The best shape of cluster for the Hubbard model on the simple cubic lattice at n = 1/4

Spin-½ electrons move on an infinite three-dimensional lattice. The bond vectors, in the lattice basis, are (1,0,0), (0,1,0), (0,0,1). Each site has six bonds.

  H = −Σ_bonds t T_ij + Σ_sites U d_i,

with T_ij = Σ_σ (c†_iσ c_jσ + h.c.), n_i = n_i↑ + n_i↓ and d_i = n_i↑ n_i↓. Here t = 1 and U = 6. There are n = 1/4 electrons per site, and e is the ground-state energy per site.

Which of these clusters of six sites gives the highest lower bound on e? Sites are named by position, so 100 is the site at (1,0,0).
  (a) 001 002 010 101 110 111
  (b) 010 011 012 021 101 111
  (c) 010 011 012 101 111 121
  (d) 001 010 011 012 021 111
  (e) 001 002 010 011 101 102
  (f) 000 001 002 011 101 111
  (g) 000 001 010 011 100 111
  (h) 000 001 010 101 110 111
  (i) 000 001 010 011 100 101

Bounds are rounded outwards (lower ones down, upper ones up), and a tiny safety margin can shift even round values. Gaps come from the printed numbers.

Averaging a ground state over the lattice's symmetries keeps its energy and gives equivalent terms equal means. So if a cluster operator h has the same total coefficient, for each type of term, as one cell of H − μ Σ n_i, then e − 0.25μ = ⟨h⟩, which is at least the lowest level λ of h over all sectors of particle number and Sᶻ. Each bound has its own best μ, and a cluster's means refer to a mixture of the lowest states of h with the right density. A cell has three bonds, so with the sites numbered as listed, equal weights are:
cluster | bonds | shape | weight of a bond | of a site
(a) | 12 14 35 46 56 | path | 3/5 | 1/6
(b) | 12 23 24 26 56 | tree | 3/5 | 1/6
(c) | 12 23 25 45 56 | tree | 3/5 | 1/6
(d) | 13 23 34 35 36 | star | 3/5 | 1/6
(e) | 12 14 15 26 34 56 | 4-ring, two dangling sites | 1/2 | 1/6
(f) | 12 23 24 25 46 56 | 4-ring, two dangling sites | 1/2 | 1/6
(g) | 12 13 15 24 34 46 | 4-ring, two dangling sites | 1/2 | 1/6
(h) | 12 13 24 35 46 56 | 6-ring | 1/2 | 1/6
(i) | 12 13 15 24 26 34 56 | two 4-rings | 3/7 | 1/6

Upper bounds come from trial states. Uncorrelated sites, filled at random so as to minimize just the on-site terms, have energy 0. A Hartree–Fock state with no appreciable local spins and about equal densities on all sites gives e ≤ −0.9097. Separate rods holding 2/3 of the bonds, in matrix-product states of bond dimension 50, give e ≤ −0.7664. A gap is the distance from a lower bound to −0.9097, relative to the energy 0.9097 gained over the uncorrelated sites.

Each bound is at its best μ. N lists the particle numbers in one optimal mixture, with uncertified probabilities.
cluster | equal weights | optimized weights | gap | N | seconds
(a) | −1.5502 | −1.4497 | 59% | 1 (0.50), 2 (0.50) | 0.3
(b) | −1.7584 | −1.4429 | 59% | 1 (0.50), 2 (0.50) | 0.4
(c) | −1.7061 | −1.4438 | 59% | 1 (0.50), 2 (0.50) | 0.3
(d) | −1.8898 | −1.4406 | 58% | 1 (0.50), 2 (0.50) | 0.4
(e) | −1.5540 | −1.4447 | 59% | 1 (0.50), 2 (0.50) | 0.4
(f) | −1.6323 | −1.4420 | 59% | 1 (0.50), 2 (0.50) | 0.4
(g) | −1.6002 | −1.4439 | 59% | 1 (0.50), 2 (0.50) | 0.4
(h) | −1.4457 | −1.4457 | 59% | 1 (0.50), 2 (0.50) | 0.2
(i) | −1.4855 | −1.4423 | 59% | 1 (0.50), 2 (0.50) | 0.3

Cluster (d) is best after optimization, while with equal weights (h) is best. More bonds do not settle it: (i) has 7, against 5 in (d). Reweighting helps (d) most, by 0.4492.

The weights of (a), at μ = −5.35, round to
  h = −0.73(T_12 + T_35)/2 − 1.42(T_14 + T_56)/2 − 0.85 T_46 + 2.15(d_1 + d_5)/2 + 0.64(d_2 + d_3)/2 + 3.21(d_4 + d_6)/2 + 1.92(n_1 + n_5)/2 + 0.63(n_2 + n_3)/2 + 2.8(n_4 + n_6)/2.
With 0, 1, 2, … electrons the lowest levels are about 0.00, −0.113, −0.112, 0.07, 0.35, 0.93, 1.64, 2.81, 4.18, 6.48, 8.97, 12.60, 16.70. The proved minimum gives e ≥ −0.1126 − 5.35 × 0.25 = −1.4501. A separate certificate, not shown, has less rounded coefficients, and its own minimum over all particle numbers gives −1.4497.

The weights of (f), at μ = −5.28, round to
  h = −1.07(T_12 + T_23)/2 − 1.33(T_24 + T_25)/2 − 0.6(T_46 + T_56)/2 + 1.02(d_1 + d_3)/2 + 2.48 d_2 + 1.93(d_4 + d_5)/2 + 0.57 d_6 + 0.91(n_1 + n_3)/2 + 2.16 n_2 + 1.69(n_4 + n_5)/2 + 0.52 n_6.
The levels are about 0.00, −0.122, −0.122, 0.27, 0.76, 1.48, 2.40, 3.42, 4.73, 6.33, 8.06, 11.50, 16.56. The proved minimum gives e ≥ −0.1223 − 5.28 × 0.25 = −1.4423. A separate certificate with less rounded coefficients gives −1.4420.

For (d), at μ = −5.27, h is the sum over rows of the coefficient times the average of the operators.
operators | equal share | mean at equal shares (uncertified) | optimized coefficient, rounded
d_i, total 6:
  d_1, d_2, d_4, d_5, d_6 | 5/6 | 0.003 | 2.89
  d_3 | 1/6 | 0.08 | 3.11
n_i, total 5.27:
  n_1, n_2, n_4, n_5, n_6 | 5/6 | 0.16 | 2.57
  n_3 | 1/6 | 0.68 | 2.7
The terms that leave no choice add −3(T_13 + T_23 + T_34 + T_35 + T_36)/5.
The levels are about 0.00, −0.124, −0.123, 0.45, 1.02, 1.60, 2.33, 3.40, 4.48, 5.55, 6.62, 10.38, 16.54. The proved minimum gives e ≥ −0.1236 − 5.27 × 0.25 = −1.4411. A separate certificate with less rounded coefficients gives −1.4406. Equal weights let ⟨n_3⟩ exceed ⟨n_1⟩ by 0.52, and the optimum brings both to about 0.25.

The gap 0.5309 of (d) splits among the terms of H by the difference of their uncertified means:
term | coefficient per site | mean in the bound | in the best trial state | part of the gap
T_ij | −3 | 0.494 | 0.335 | 0.477
d_i | 6 | 0.007 | 0.016 | 0.054

Two shapes can share H, each adding its own λ. Pairing (d) with (a), (b), (c), (e), (f), (g), (h) or (i) gains nothing at this precision.

Result: −1.4406 ≤ e ≤ −0.9097, a gap of 58%. The lower bound comes from the separate certificate for cluster (d).

With U set to zero, the optimized bounds become (a) −1.5001, (b) −1.5001, (c) −1.5001, (d) −1.5001, (e) −1.5001, (f) −1.5001, (g) −1.5001, (h) −1.5001 and (i) −1.5001, so now (a), (b), (c), (d), (e), (f), (g), (h) and (i) tie for best.